The first gap of a non-separable two-dimensional optical lattice, without searching the zone

An atom in the infinite continuum has H = −(∂x² + 2∂y²) + V, of period 2π in each coordinate, with

V = −0.6 C₁ − 0.4 C₂ − 0.3 C₃ + 0.3 C₄
C₁ = cos x
C₂ = cos y
C₃ = cos 2x
C₄ = cos x cos y

All quantities are dimensionless, and Eₙ(k) is the nth Bloch level. Bound Δ = min E₂(k) − max E₁(k).

Bounds are rounded outwards (lower ones down, upper ones up). Percentages and bounds on Δ come from the printed numbers.

First compare with separable potentials. For factors in [−1, 1], a product falls short of 1 by at most the sum of their shortfalls, and is at most the mean of their squares. Both bounds are exact at the origin:

−1 + cos x + cos y ≤ C₄ ≤ 1/2 + (1/4) cos 2x + (1/4) cos 2y
V ≥ V₋ = −0.3 − 0.3 cos x − 0.3 cos 2x − 0.1 cos y
V ≤ V₊ = 0.15 − 0.6 cos x − 0.225 cos 2x − 0.4 cos y + 0.075 cos 2y

Their bands are sums of one-dimensional bands, whose edges are periodic or antiperiodic levels. Leaving out the constants:

axis | V₋: band 1 starts above | V₋: band 2 starts above | V₊: band 1 ends below
x | −0.065 | 0.396 | −0.125
y | −0.003 | 0.549 | 0.294

So E₁ ≤ 0.15 − 0.125 + 0.294 = 0.319 and, exciting along x, E₂ ≥ −0.3 + 0.396 − 0.003 = 0.093. These bounds overlap, so they don't decide whether there is a gap.

Next put walls at x, y = ±π. Every Bloch state is allowed by free (Neumann) walls, and every state within hard (Dirichlet) walls obeys any Bloch condition. So at all k, E₂ is at least the second free level N₂, and E₁ at most the first hard level D₁. The box's states separate by parity. Term by term V ≥ −(0.6×1 + 0.4×1 + 0.3×1 + 0.3×1) = −1.6, and subdividing the cell proves V ≥ v = −1.01.

The factor cosⁿ(x/2) vanishes on the walls, and has ⟨−∂x²⟩ = n²/(8n − 4) and ⟨cos hx⟩ = n!²/[(n − h)!(n + h)!]. The product with n = 2 and 1 has kinetic energy 1/3 + 1/2, and ⟨C₁⟩ = 2/3, ⟨C₂⟩ = 1/2, ⟨C₃⟩ = 1/6 and ⟨C₄⟩ = 1/3. So D₁ ≤ 0.284.

N₂ is the least of the second all-even free level and the other parities' lowest ones. To see how one is bounded, take the lowest that is odd only in y.

function | kinetic energy t | mean square
f₁ = sin(y/2) | 0.5 | 1/2
f₂ = cos x sin(y/2) | 1.5 | 1/4
f₃ = cos 2x sin(y/2) | 4.5 | 1/4
f₄ = sin(3y/2) | 4.5 | 1/2
f₅ = cos x sin(3y/2) | 5.5 | 1/4
f₆ = cos 2x sin(3y/2) | 8.5 | 1/4
f₇ = cos 3x sin(y/2) | 9.5 | 1/4

C₁f₁ = f₂
C₂f₁ = −(1/2) f₁ + (1/2) f₄
C₃f₁ = f₃
C₄f₁ = −(1/2) f₂ + (1/2) f₅
Vf₁ = 0.2 f₁ − 0.75 f₂ − 0.3 f₃ − 0.2 f₄ + 0.15 f₅
C₁f₂ = (1/2) f₁ + (1/2) f₃
C₂f₂ = −(1/2) f₂ + (1/2) f₅
C₃f₂ = (1/2) f₂ + (1/2) f₇
C₄f₂ = −(1/4) f₁ − (1/4) f₃ + (1/4) f₄ + (1/4) f₆
Vf₂ = −0.375 f₁ + 0.05 f₂ − 0.375 f₃ + 0.075 f₄ − 0.2 f₅ + 0.075 f₆ − 0.15 f₇

Orthogonal to f₁ and f₂, H ≥ t + v ≥ 4.5 − 1.01 = 3.49. So E = 0.39 is a lower bound if the Schur complement of H − E on f₁ and f₂ is nonnegative. Each other function lowers that by at most the product of its couplings over t + v − E, which leaves 1/2 × [[a, b], [b, c]], with
a = 0.31 − 0.085/3.1 − 0.01125/4.1 ≥ 0.279
c = 0.58 − 0.0759375/3.1 − 0.02/4.1 − 0.0028125/7.1 − 0.01125/8.1 ≥ 0.548
|b| = |−0.375 − 0.04125/3.1 + 0.015/4.1| ≤ 0.385
As a > 0 and ac ≥ b², this level is at least 0.39. That is above the 0.093 from V₋.

In large bases of sines and cosines, Ritz's method and a Schur complement, with V ≥ −1.01 on the omitted functions, give:

walls | first function | its energy | lowest level | second level
free | 1 | 0 | [−0.218, −0.217] | [0.925, 0.926]
free | sin(y/2) | 0.7 | [0.41061, 0.41062] | –
free | sin(x/2) | 0.55 | [0.461, 0.462] | –
free | sin(x/2) sin(y/2) | 1.325 | [1.268, 1.269] | –
hard | cos(x/2) cos(y/2) | 0.325 | [0.25490, 0.25491] | –

So N₂ ≥ 0.41061, from the sin(y/2) level, D₁ ≤ 0.25491, and Δ ≥ 0.15570. Conversely, E₂ ≤ 0.41062 at k = (0, 1/2) and E₁ ≥ 0.25490 at (1/2, 1/2), so Δ ≤ 0.15572. Reflected in the walls, a box's states are Bloch states, and here the walls lose nothing within the precision. Smaller bases, with at least one function for each level, fall short of that upper bound on Δ as follows.

kinetic energy up to | free functions | N₂ ≥ | D₁ ≤ | Δ ≥ | relative shortfall | time
1 | 5 | 0.04 | 0.33 | −0.29 | 286% | 8 ms
2.5 | 9 | 0.398 | 0.326 | 0.072 | 54% | 18 ms
5 | 16 | 0.4104 | 0.2606 | 0.1498 | 3.8% | 8 ms
10 | 28 | 0.41061 | 0.25499 | 0.15562 | 0.064% | 9 ms
20 | 51 | 0.41061 | 0.25491 | 0.15570 | 0.013% | 10 ms

Moving one pair of walls to 0 and 2π gives N₂ ≥ −0.153 and D₁ ≤ 0.75 for x; N₂ ≥ 0.169 and D₁ ≤ 0.454 for y. Each of these fails to separate the bands.